# Anderson's bound from overlapping clusters, with boundary terms: two Al–H σ bonds and one empty orbital of [H₃C···H···AlH₂]⁺ with H1 2.37 Å from C and 1.56 Å from Al

The reacting complex [H₃C···H···AlH₂]⁺, with H1 2.37 Å from C and 1.56 Å from Al, in a straight line. Bond lengths in Å: Al–H8 1.55. We keep 4 electrons in 5 atom-centred combinations of RHF/6-31G* orbitals, and freeze the other 20. They are 1 = s(H1), 2 = sp(Al→H1), 3 = sp(Al→H8), 4 = s(H8), 5 = p(C). Only the Coulomb integrals (pp|qq) and the larger exchange integrals (pq|pq) are kept, and the mean field of the others is included in h. Off-diagonal elements of h that are smaller than 30 millihartree are dropped.

H = Σ h_pq E_pq + ½ Σ (pq|rs) (E_pq E_rs − δ_qr E_ps), where E_pq = a†_p↑ a_q↑ + a†_p↓ a_q↓. It is defined by these rounded integrals, in units of 10 millihartree, with h_pq = h_qp and (pq|rs) = (qp|rs) = (rs|pq). Any others are zero.
h11 = −152, h22 = −119, h33 = −122, h44 = −143, h55 = −94, h12 = −26, h13 = −3, h15 = −8, h23 = −6, h34 = −26
(11|11) = 76, (11|22) = 35, (11|33) = 25, (11|44) = 20, (11|55) = 25, (22|22) = 36, (22|33) = 32, (22|44) = 26, (22|55) = 16, (33|33) = 39, (33|44) = 37, (33|55) = 13, (44|44) = 80, (44|55) = 11, (55|55) = 63
(23|23) = 4

Proved bounds are rounded outwards, and the gaps between them come from the printed numbers. Means, estimates and other approximate numbers below are rounded one at a time, so a list of them can miss its exact total in the last digit, and one that shows as zero may just be small. The bounds and gains that are used to compare choices come from unrounded coefficients, so a proof with rounded ones can differ from them. Choices that are combined are tuned again together, so their gains do not simply add.

The aim is to bound the lowest energy E of 4 electrons from below. If H is a sum of terms H_c on small clusters, and each has the lowest level e_c, then every H_c − e_c is a sum of squares, and E ≥ Σ e_c. Let z1 = E_11 − 1 be the excess of electrons in orbital 1, S1 its spin, T12 = E_12 + E_21 a hop and P12 = (E_12² + E_21²)/2 a pair hop, and so on.

## A trial state

For an upper bound use a Gutzwiller state ψ. Start from the determinant with these molecular orbitals, given as unnormalized combinations of orbitals 1 to 5:
two electrons in each of (20, 11, 1, −1, 7) and (0, 1, 14, 20, −1)
Expand it in occupations of the original orbitals, and multiply each term by g_p for every doubly occupied p, with g = (0.75, 0.95, 1, 0.65, 0.45).
Summing exactly over its determinants gives ⟨z⟩ ≈ (0.25, −0.46, −0.11, 0.11, −0.79) and E ≤ −456.74.

## Making H short-ranged

Choose a few clusters so that every hop and exchange integral lies in one, preferring those whose couplings are strong and share an orbital: A = {1, 2, 3}, B = {1, 2, 5}, C = {1, 3, 4} and D = {2, 3, 4}. We allow at most four clusters of three orbitals, and stop sooner if an extra one would add little in that respect.
In terms of the z, H has the constant −392, the linear terms −9 z1 + 6 z2 + 2.5 z3 − 9 z4 + 2.5 z5, and the repulsion ½ Σ J_pq z_p z_q, with J_pq = (pp|qq) − ½ (pq|pq) for p ≠ q and J_pp = (pp|pp). An exchange integral also contributes (pq|pq)(P_pq − 2 S_p·S_q). The repulsion reaches beyond the clusters, so split it into a part that fits inside them and a long-ranged part W(z) that is a sum of squares when the charges add up to zero. The more is kept inside, the less is lost with W. Tuned numerically for clusters that share each term equally, and rounded, the part inside is
15.4 z1² − 2.3 z2² + 3.5 z3² + 26 z4² + 34.4 z5² − 7.8 z1 z2 − 13.5 z1 z3 − 16.5 z1 z4 + 5.4 z1 z5 − 6.2 z2 z3 − 8.2 z2 z4 − 1.4 z2 z5 + 7.1 z3 z4
Exact elimination shows that the rest, W, is nonnegative for charges that add up to zero. So W(z − m) ≥ 0 for m = (0.3, −0.5, −0.1, 0.1, −0.8), which is near ⟨z⟩ and has the same sum as z. Dropping that square leaves W(z) − W(z − m), which has at most a constant and terms that are linear in z. Since Σ z = −1, we can also take a tuned chemical potential μ = −23.6 from every linear term and put it in the constant, which matters because the number of electrons in a cluster is not fixed. Then
H ≥ −369.69 − 9.12 z1 + 8.02 z2 + 8.94 z3 − 0.54 z4 + 27.72 z5 + 15.4 z1² − 2.3 z2² + 3.5 z3² + 26 z4² + 34.4 z5² − 7.8 z1 z2 − 13.5 z1 z3 − 16.5 z1 z4 + 5.4 z1 z5 − 6.2 z2 z3 − 8.2 z2 z4 − 1.4 z2 z5 + 7.1 z3 z4 − 26 T12 − 3 T13 − 8 T15 − 6 T23 − 8 S2·S3 + 4 P23 − 26 T34

## Equal shares

Divide each term about equally among the clusters that contain it:
HA = −3 z1 + 2.7 z2 + 3 z3 + 5.1 z1² − 0.8 z2² + 1.2 z3² − 3.9 z1 z2 − 13 T12 − 6.8 z1 z3 − 1.5 T13 − 3.1 z2 z3 − 3 T23 − 4 S2·S3 + 2 P23
HB = −3 z1 + 2.7 z2 + 27.72 z5 + 5.1 z1² − 0.8 z2² + 34.4 z5² − 3.9 z1 z2 − 13 T12 + 5.4 z1 z5 − 8 T15 − 1.4 z2 z5
HC = −3.12 z1 + 3 z3 − 0.3 z4 + 5.2 z1² + 1.2 z3² + 13 z4² − 6.7 z1 z3 − 1.5 T13 − 16.5 z1 z4 + 3.5 z3 z4 − 13 T34
HD = 2.62 z2 + 2.94 z3 − 0.24 z4 − 0.7 z2² + 1.1 z3² + 13 z4² − 3.1 z2 z3 − 3 T23 − 4 S2·S3 + 2 P23 − 8.2 z2 z4 + 3.6 z3 z4 − 13 T34

| cluster | lowest level, rounded down, with its three best numbers of electrons |
| --- | --- |
| A | −25.43 with 2 (singlet); −23.26 with 3 (doublet); −19.72 with 4 (singlet) |
| B | −25.1 with 2 (singlet); −25.06 with 3 (doublet); −16.39 with 4 (singlet) |
| C | −21.42 with 3 (doublet); −21.43 with 4 (singlet); −14.13 with 5 (doublet) |
| D | −25.2 with 2 (singlet); −21.88 with 3 (doublet); −20.87 with 4 (singlet) |

So E ≥ −369.69 − 25.43 − 25.1 − 21.43 − 25.2 = −466.85.

## Where the clusters disagree

The bound can be low because we dropped a square, or because the separate ground states of the clusters fail to fit together into one state of all the electrons. To fit, they must at least agree about the orbitals that they share. We compare seven types of operator on those orbitals: charges, squared charges, products of charges, hops, spin couplings, pair hops and hops times charges, by which we mean (z_p + z_q) T_pq. Here are the means in those ground states, for up to three operators of each type, on which they differ most.

| operator | in each cluster | in ψ |
| --- | --- | --- |
| z1 | 0.02 in A, 0.17 in B, 0.99 in C | 0.25 |
| z2 | −0.10 in A, −0.57 in B, −0.97 in D | −0.46 |
| z3 | −0.91 in A, −0.31 in C, 0.03 in D | −0.11 |
| z1² | 0.41 in A, 0.46 in B, 0.99 in C | 0.46 |
| z2² | 0.45 in A, 0.63 in B, 0.97 in D | 0.57 |
| z3² | 0.91 in A, 0.48 in C, 0.41 in D | 0.41 |
| T12 | 1.88 in A, 1.42 in B | 1.62 |
| S1·S2 | −0.39 in A, −0.20 in B | −0.29 |
| P12 | 0.38 in A, 0.20 in B | 0.27 |
| (z1 + z2) T12 | −0.08 in A, −0.35 in B | −0.17 |
| z1 z3 | −0.04 in A, −0.32 in C | −0.03 |
| T13 | 0.57 in A, 0.23 in C | 0.12 |
| S1·S3 | −0.04 in A, 0.00 in C | 0.00 |
| (z1 + z3) T13 | −0.24 in A, 0.11 in C | 0.03 |
| z2 z3 | 0.04 in A, −0.06 in D | 0.05 |
| T23 | 0.55 in A, 0.35 in D | 0.20 |
| (z2 + z3) T23 | −0.35 in A, −0.23 in D | −0.07 |
| z3 z4 | −0.48 in C, −0.39 in D | −0.40 |
| S3·S4 | −0.39 in C, −0.43 in D | −0.44 |
| P34 | 0.35 in C, 0.39 in D | 0.38 |

Adding x times an operator to one cluster and taking it from another leaves the sum unchanged. To first order it raises the bound by x times the difference of the means, so it should be added where its mean is larger. But that holds only until another level of a cluster becomes its lowest, which can be almost at once, as tuning μ tends to leave two levels nearly tied. So the means are only a guide. Even operators that aren't in H can be moved.

Here is the bound when some types of operator may be moved in the best way, with μ and the split of the repulsion tuned again each time (computed, not proved). With exactly equal shares it is about −466.73, and all the types together would give about −457.99. To find which of them matter, add them one at a time, best first. Stop at four, or once all the rest would gain less than 1 millihartree or 8% of the remaining gap to the upper bound. Besides rounding, two things can make a proof fall short of these bounds: its tuning favours small coefficients, and leaves W a safety margin.

Alone: charges, −460.41; squared charges, −462.16; products of charges, −466.02; hops, −465.09; spin couplings, −465.94; pair hops, −466.44; hops times charges, −465.28. Take the charges.

Adding next: squared charges, −459.42; products of charges, −460.36; hops, −459.67; spin couplings, −460.11; pair hops, −460.36; hops times charges, −460.29. Take the squared charges.

Adding next: products of charges, −459.41; hops, −458.35; spin couplings, −459.02; pair hops, −459.32; hops times charges, −459.23. Take the hops.

Adding next: products of charges, −458.14; spin couplings, −458.29; pair hops, −458.24; hops times charges, −458.28. Take the products of charges.

## A second bound

Tuned again for that choice, and rounded, the part inside is
15.6 z1² − 7.8 z2² + 9.1 z3² + 31.6 z4² + 28.8 z5² − 13.1 z1 z2 − 7.7 z1 z3 − 10.7 z1 z4 − 6.1 z2 z3 − 8.1 z2 z4 − 12.4 z2 z5 + 18.3 z3 z4
Exact elimination shows that the new W is also nonnegative for charges that add up to zero. With the same m, and μ = −33.3,
H ≥ −367.24 − 6.51 z1 + 5.01 z2 + 16.95 z3 + 7.47 z4 + 24.58 z5 + 15.6 z1² − 7.8 z2² + 9.1 z3² + 31.6 z4² + 28.8 z5² − 13.1 z1 z2 − 7.7 z1 z3 − 10.7 z1 z4 − 6.1 z2 z3 − 8.1 z2 z4 − 12.4 z2 z5 + 18.3 z3 z4 − 26 T12 − 3 T13 − 8 T15 − 6 T23 − 8 S2·S3 + 4 P23 − 26 T34

Letting the charges, squared charges, hops and products of charges move, and rounding, gives
HA = 3.4 z1 + 10.8 z2 + 2.9 z1² + 1.7 z2² − 0.3 z1 z2 − 7.1 T12 − 0.2 z1 z3 + 0.6 T13 − 0.3 z2 z3 − 1.5 T23 − 4 S2·S3 + 2 P23
HB = −9.6 z1 − 6 z2 + 24.58 z5 + 12 z1² − 9.9 z2² + 28.8 z5² − 12.8 z1 z2 − 18.9 T12 − 8 T15 − 12.4 z2 z5
HC = −0.31 z1 + 11.3 z3 + 7.6 z4 + 0.7 z1² + 4.4 z3² + 16.1 z4² − 7.5 z1 z3 − 3.6 T13 − 10.7 z1 z4 + 9.1 z3 z4 − 13.1 T34
HD = 0.21 z2 + 5.65 z3 − 0.13 z4 + 0.4 z2² + 4.7 z3² + 15.5 z4² − 5.8 z2 z3 − 4.5 T23 − 4 S2·S3 + 2 P23 − 8.1 z2 z4 + 9.2 z3 z4 − 12.9 T34

| cluster | lowest level, rounded down, with its three best numbers of electrons |
| --- | --- |
| A | −13.65 with 2 (singlet); −13.59 with 3 (doublet); −13.58 with 4 (singlet) |
| B | −33.48 with 2 (singlet); −33.46 with 3 (doublet); −33.43 with 4 (singlet) |
| C | −21.86 with 1 (doublet); −21.86 with 2 (singlet); −21.87 with 3 (doublet) |
| D | −22.09 with 2 (singlet); −22.07 with 3 (doublet); −22.13 with 4 (singlet) |

So E ≥ −367.24 − 13.65 − 33.48 − 21.87 − 22.13 = −458.37.

The lower bound is at most 1.63 below the upper bound. Evaluating each nonnegative part in ψ shows where that slack lies.

| part | slack |
| --- | --- |
| the dropped square W(z − m) | 0.09 |
| cluster A, above its lowest level | 0.25 |
| cluster B, above its lowest level | 0.16 |
| cluster C, above its lowest level | 0.62 |
| cluster D, above its lowest level | 0.51 |

## Result

So −458.37 ≤ E ≤ −456.74 is proved for this Hamiltonian. The window is 1.63 wide (about 16 millihartree). Diagonalizing in floating point gives E ≈ −456.86, which isn't part of the proof.

# The same method for 10 electrons in 7 orbitals of the molecule O=CONCl

The molecule CH₂ClNO₂ (SMILES O=CONCl, with its heavy atoms numbered from the left). Bond lengths in Å: O1–C 1.19; O3–N 1.40. We keep 10 electrons in 7 atom-centred combinations of RHF/6-31G orbitals, and freeze the other 38. They are 1 = sp(O3→N), 2 = sp(N→O3), 3 = sp(O1), 4 = p(O3), 5 = p(O1), 6 = p(C), 7 = p′(O1). Only the Coulomb integrals (pp|qq) and the larger exchange integrals (pq|pq) are kept, and the mean field of the others is included in h. Off-diagonal elements of h that are smaller than 30 millihartree are dropped.

H = Σ h_pq E_pq + ½ Σ (pq|rs) (E_pq E_rs − δ_qr E_ps), where E_pq = a†_p↑ a_q↑ + a†_p↓ a_q↓. It is defined by these rounded integrals, in units of 10 millihartree, with h_pq = h_qp and (pq|rs) = (qp|rs) = (rs|pq). Any others are zero.
h11 = −427, h22 = −317, h33 = −507, h44 = −397, h55 = −480, h66 = −351, h77 = −473, h12 = −43, h46 = −14, h56 = −18
(11|11) = 98, (11|22) = 51, (11|33) = 21, (11|44) = 78, (11|55) = 23, (11|66) = 34, (11|77) = 24, (22|22) = 87, (22|33) = 19, (22|44) = 41, (22|55) = 20, (22|66) = 24, (22|77) = 21, (33|33) = 88, (33|44) = 21, (33|55) = 75, (33|66) = 33, (33|77) = 70, (44|44) = 80, (44|55) = 22, (44|66) = 34, (44|77) = 24, (55|55) = 82, (55|66) = 37, (55|77) = 70, (66|66) = 65, (66|77) = 37, (77|77) = 73
(14|14) = 6, (35|35) = 12, (37|37) = 10, (57|57) = 4

The aim is to bound the lowest energy E of 10 electrons from below.

## A trial state

For an upper bound use a Gutzwiller state ψ. Start from the determinant with these molecular orbitals, given as unnormalized combinations of orbitals 1 to 7:
two electrons in each of (20, 17, 0, 0, 0, 0, 0), (0, 0, 1, 0, 0, 0, 0), (0, 0, 0, 20, −2, 3, 0), (0, 0, 0, 0, 5, 2, 0) and (0, 0, 0, 0, 0, 0, 1)
Expand it in occupations of the original orbitals, and multiply each term by g_p for every doubly occupied p, with g = (0.8, 0.8, 1, 0.6, 0.45, 0.95, 1).
Summing exactly over its determinants gives ⟨z⟩ ≈ (0.13, −0.13, 1.00, 0.88, 0.36, −0.24, 1.00) and E ≤ −2630.59.

## Making H short-ranged

Choose a few clusters so that every hop and exchange integral lies in one, preferring those whose couplings are strong and share an orbital: A = {1, 2, 4}, B = {1, 4, 6}, C = {3, 5, 6}, D = {3, 5, 7} and F = {4, 5, 6}. We allow at most five clusters of three orbitals, and stop sooner if an extra one would add little in that respect.
In terms of the z, H has the constant −2189, the linear terms −150 z1 − 97.5 z2 − 235 z3 − 140 z4 − 200 z5 − 119.5 z6 − 197.5 z7, and the repulsion ½ Σ J_pq z_p z_q, with J_pq = (pp|qq) − ½ (pq|pq) for p ≠ q and J_pp = (pp|pp). An exchange integral also contributes (pq|pq)(P_pq − 2 S_p·S_q). The repulsion reaches beyond the clusters, so split it into a part that fits inside them and a long-ranged part W(z) that is a sum of squares when the charges add up to zero. Tuned numerically for clusters that share each term equally, and rounded, the part inside is
9.7 z1² + 29.8 z2² − 6.2 z3² + 1.2 z4² + 5.5 z5² + 17.1 z6² + 1.6 z7² + 1.4 z1 z2 − 2.9 z1 z4 − 5 z1 z6 − 8.2 z2 z4 − 8.5 z3 z5 − 7.6 z3 z6 − 1.8 z3 z7 − 1.6 z4 z5 − 5.4 z4 z6 − 2.7 z5 z6 + 1.3 z5 z7
Exact elimination shows that the rest, W, is nonnegative for charges that add up to zero. So W(z − m) ≥ 0 for m = (0.1, −0.1, 1, 0.9, 0.4, −0.3, 1), which is near ⟨z⟩ and has the same sum as z. Dropping that square leaves W(z) − W(z − m), which has at most a constant and terms that are linear in z. Since Σ z = 3, we can also take a tuned chemical potential μ = −21.1 from every linear term and put it in the constant, which matters because the number of electrons in a cluster is not fixed. Then
H ≥ −2513.475 − 13.39 z1 + 10.9 z2 − 8.78 z3 − 3.57 z4 + 3.33 z5 + 22.8 z6 − 2.32 z7 + 9.7 z1² + 29.8 z2² − 6.2 z3² + 1.2 z4² + 5.5 z5² + 17.1 z6² + 1.6 z7² + 1.4 z1 z2 − 2.9 z1 z4 − 5 z1 z6 − 8.2 z2 z4 − 8.5 z3 z5 − 7.6 z3 z6 − 1.8 z3 z7 − 1.6 z4 z5 − 5.4 z4 z6 − 2.7 z5 z6 + 1.3 z5 z7 − 43 T12 − 12 S1·S4 + 6 P14 − 24 S3·S5 + 12 P35 − 20 S3·S7 + 10 P37 − 14 T46 − 18 T56 − 8 S5·S7 + 4 P57

## Equal shares

Divide each term about equally among the clusters that contain it:
HA = −6.7 z1 + 10.9 z2 − 1.2 z4 + 4.8 z1² + 29.8 z2² + 0.4 z4² + 1.4 z1 z2 − 43 T12 − 1.4 z1 z4 − 6 S1·S4 + 3 P14 − 8.2 z2 z4
HB = −6.69 z1 − 1.2 z4 + 7.6 z6 + 4.9 z1² + 0.4 z4² + 5.7 z6² − 1.5 z1 z4 − 6 S1·S4 + 3 P14 − 5 z1 z6 − 2.7 z4 z6 − 7 T46
HC = −4.4 z3 + 1.1 z5 + 7.6 z6 − 3.1 z3² + 1.8 z5² + 5.7 z6² − 4.3 z3 z5 − 12 S3·S5 + 6 P35 − 7.6 z3 z6 − 1.4 z5 z6 − 9 T56
HD = −4.38 z3 + 1.1 z5 − 2.32 z7 − 3.1 z3² + 1.8 z5² + 1.6 z7² − 4.2 z3 z5 − 12 S3·S5 + 6 P35 − 1.8 z3 z7 − 20 S3·S7 + 10 P37 + 1.3 z5 z7 − 8 S5·S7 + 4 P57
HF = −1.17 z4 + 1.13 z5 + 7.6 z6 + 0.4 z4² + 1.9 z5² + 5.7 z6² − 1.6 z4 z5 − 2.7 z4 z6 − 7 T46 − 1.3 z5 z6 − 9 T56

| cluster | lowest level, rounded down, with its three best numbers of electrons |
| --- | --- |
| A | −71.73 with 2 (singlet); −72.25 with 3 (doublet); −72.26 with 4 (singlet) |
| B | −8.34 with 2 (triplet); −11.97 with 3 (doublet); −12.61 with 4 (singlet) |
| C | −15.26 with 2 (singlet); −15.53 with 3 (doublet); −21.87 with 4 (singlet) |
| D | −10 with 3 (quartet); −10 with 5 (doublet); −10 with 6 (singlet) |
| F | −19.22 with 2 (singlet); −19.23 with 3 (doublet); −19.21 with 4 (singlet) |

So E ≥ −2513.475 − 72.26 − 12.61 − 21.87 − 10 − 19.23 = −2649.445.

## Where the clusters disagree

The bound can be low because we dropped a square, or because the separate ground states of the clusters fail to fit together into one state of all the electrons. The lowest levels are tied in D, so there we pick one of the ground states. Here are the means in those ground states, for up to three operators of each type, on which they differ most.

| operator | in each cluster | in ψ |
| --- | --- | --- |
| z1 | 0.08 in A, 1.00 in B | 0.13 |
| z3 | 1.00 in C, 0.00 in D | 1.00 |
| z4 | 1.00 in A, 0.19 in B, 0.16 in F | 0.88 |
| z1² | 0.41 in A, 1.00 in B | 0.40 |
| z3² | 1.00 in C, 0.00 in D | 1.00 |
| z4² | 1.00 in A, 0.39 in B, 0.30 in F | 0.89 |
| z1 z4 | 0.08 in A, 0.19 in B | 0.11 |
| S3·S5 | 0.00 in C, 0.25 in D | 0.00 |
| P35 | −0.04 in C, 0.00 in D | 0.00 |
| z4 z6 | −0.39 in B, −0.19 in F | −0.29 |
| T46 | 1.88 in B, 1.19 in F | 0.75 |
| S4·S6 | −0.46 in B, −0.17 in F | −0.05 |
| P46 | 0.34 in B, 0.15 in F | 0.04 |
| z5 z6 | −0.39 in C, −0.25 in F | −0.37 |
| T56 | 1.93 in C, 1.50 in F | 1.68 |
| S5·S6 | −0.45 in C, −0.27 in F | −0.39 |
| P56 | 0.38 in C, 0.24 in F | 0.22 |
| (z5 + z6) T56 | 0.00 in C, −0.14 in F | 0.11 |

Here is the bound when some types of operator may be moved in the best way, with μ and the split of the repulsion tuned again each time (computed, not proved). With exactly equal shares it is about −2649.38, and all the types together would give about −2632.89.

Alone: charges, −2634.86; squared charges, −2641.16; products of charges, −2648.11; hops, −2644.42; spin couplings, −2644.95; pair hops, −2648.24; hops times charges, −2648.68. Take the charges.

Adding next: squared charges, −2633.91; products of charges, −2634.44; hops, −2634.81; spin couplings, −2634.60; pair hops, −2634.78; hops times charges, −2634.51. Take the squared charges.

Adding next: products of charges, −2632.96; hops, −2633.74; spin couplings, −2633.71; pair hops, −2633.87; hops times charges, −2633.74. Take the products of charges.

## A second bound

Tuned again for that choice, and rounded, the part inside is
40.7 z1² + 38.4 z2² + 16.1 z3² + 31.1 z4² + 24.4 z5² + 12 z6² + 10 z7² + 37.7 z1 z2 + 59.3 z1 z4 + 6.9 z1 z6 + 28.5 z2 z4 + 37.5 z3 z5 − 1.3 z3 z6 + 14.9 z3 z7 − 3.2 z4 z5 + 4.7 z4 z6 + 34.7 z5 z7
Exact elimination shows that the new W is also nonnegative for charges that add up to zero. With the same m, and μ = −10.7,
H ≥ −2379.877 − 78.77 z1 − 34.44 z2 − 96.99 z3 − 66.67 z4 − 99.34 z5 − 8.32 z6 − 59.58 z7 + 40.7 z1² + 38.4 z2² + 16.1 z3² + 31.1 z4² + 24.4 z5² + 12 z6² + 10 z7² + 37.7 z1 z2 + 59.3 z1 z4 + 6.9 z1 z6 + 28.5 z2 z4 + 37.5 z3 z5 − 1.3 z3 z6 + 14.9 z3 z7 − 3.2 z4 z5 + 4.7 z4 z6 + 34.7 z5 z7 − 43 T12 − 12 S1·S4 + 6 P14 − 24 S3·S5 + 12 P35 − 20 S3·S7 + 10 P37 − 14 T46 − 18 T56 − 8 S5·S7 + 4 P57

Letting the charges, squared charges and products of charges move, and rounding, gives
HA = −77 z1 − 34.44 z2 − 22.2 z4 + 37.3 z1² + 38.4 z2² + 16.7 z4² + 37.7 z1 z2 − 43 T12 + 54.3 z1 z4 − 6 S1·S4 + 3 P14 + 28.5 z2 z4
HB = −1.77 z1 − 28.7 z4 − 2.1 z6 + 3.4 z1² + 10 z4² + 4 z6² + 5 z1 z4 − 6 S1·S4 + 3 P14 + 6.9 z1 z6 + 3.2 z4 z6 − 7 T46
HC = −48.5 z3 − 36.6 z5 − 3.5 z6 + 8.1 z3² + 12 z5² + 1.4 z6² + 18.8 z3 z5 − 12 S3·S5 + 6 P35 − 1.3 z3 z6 − 2.4 z5 z6 − 9 T56
HD = −48.49 z3 − 54.2 z5 − 59.58 z7 + 8 z3² + 0.7 z5² + 10 z7² + 18.7 z3 z5 − 12 S3·S5 + 6 P35 + 14.9 z3 z7 − 20 S3·S7 + 10 P37 + 34.7 z5 z7 − 8 S5·S7 + 4 P57
HF = −15.77 z4 − 8.54 z5 − 2.72 z6 + 4.4 z4² + 11.7 z5² + 6.6 z6² − 3.2 z4 z5 + 1.5 z4 z6 − 7 T46 + 2.4 z5 z6 − 9 T56

| cluster | lowest level, rounded down, with its three best numbers of electrons |
| --- | --- |
| A | −46.99 with 2 (singlet); −75.72 with 3 (doublet); −75.64 with 4 (singlet) |
| B | −14.41 with 2 (singlet); −21.01 with 3 (doublet); −21 with 4 (triplet) |
| C | −54.09 with 4 (singlet); −54.08 with 5 (doublet); −52 with 6 (singlet) |
| D | −75.13 with 4 (singlet); −75.29 with 5 (doublet); −75.27 with 6 (singlet) |
| F | −17.58 with 3 (doublet); −27.3 with 4 (singlet); −19.24 with 5 (doublet) |

So E ≥ −2379.877 − 75.72 − 21.01 − 54.09 − 75.29 − 27.3 = −2633.287.

The lower bound is at most 2.70 below the upper bound.

| part | slack |
| --- | --- |
| the dropped square W(z − m) | 0.08 |
| cluster A, above its lowest level | 0.41 |
| cluster B, above its lowest level | 1.94 |
| cluster C, above its lowest level | 0.06 |
| cluster D, above its lowest level | 0.14 |
| cluster F, above its lowest level | 0.06 |
| rounding of the total and of the rows above | 0.01 |

## Result

So, rounding outwards, −2633.29 ≤ E ≤ −2630.59 is proved for this Hamiltonian. The window is 2.70 wide (about 27 millihartree). Diagonalizing in floating point gives E ≈ −2630.92, which isn't part of the proof.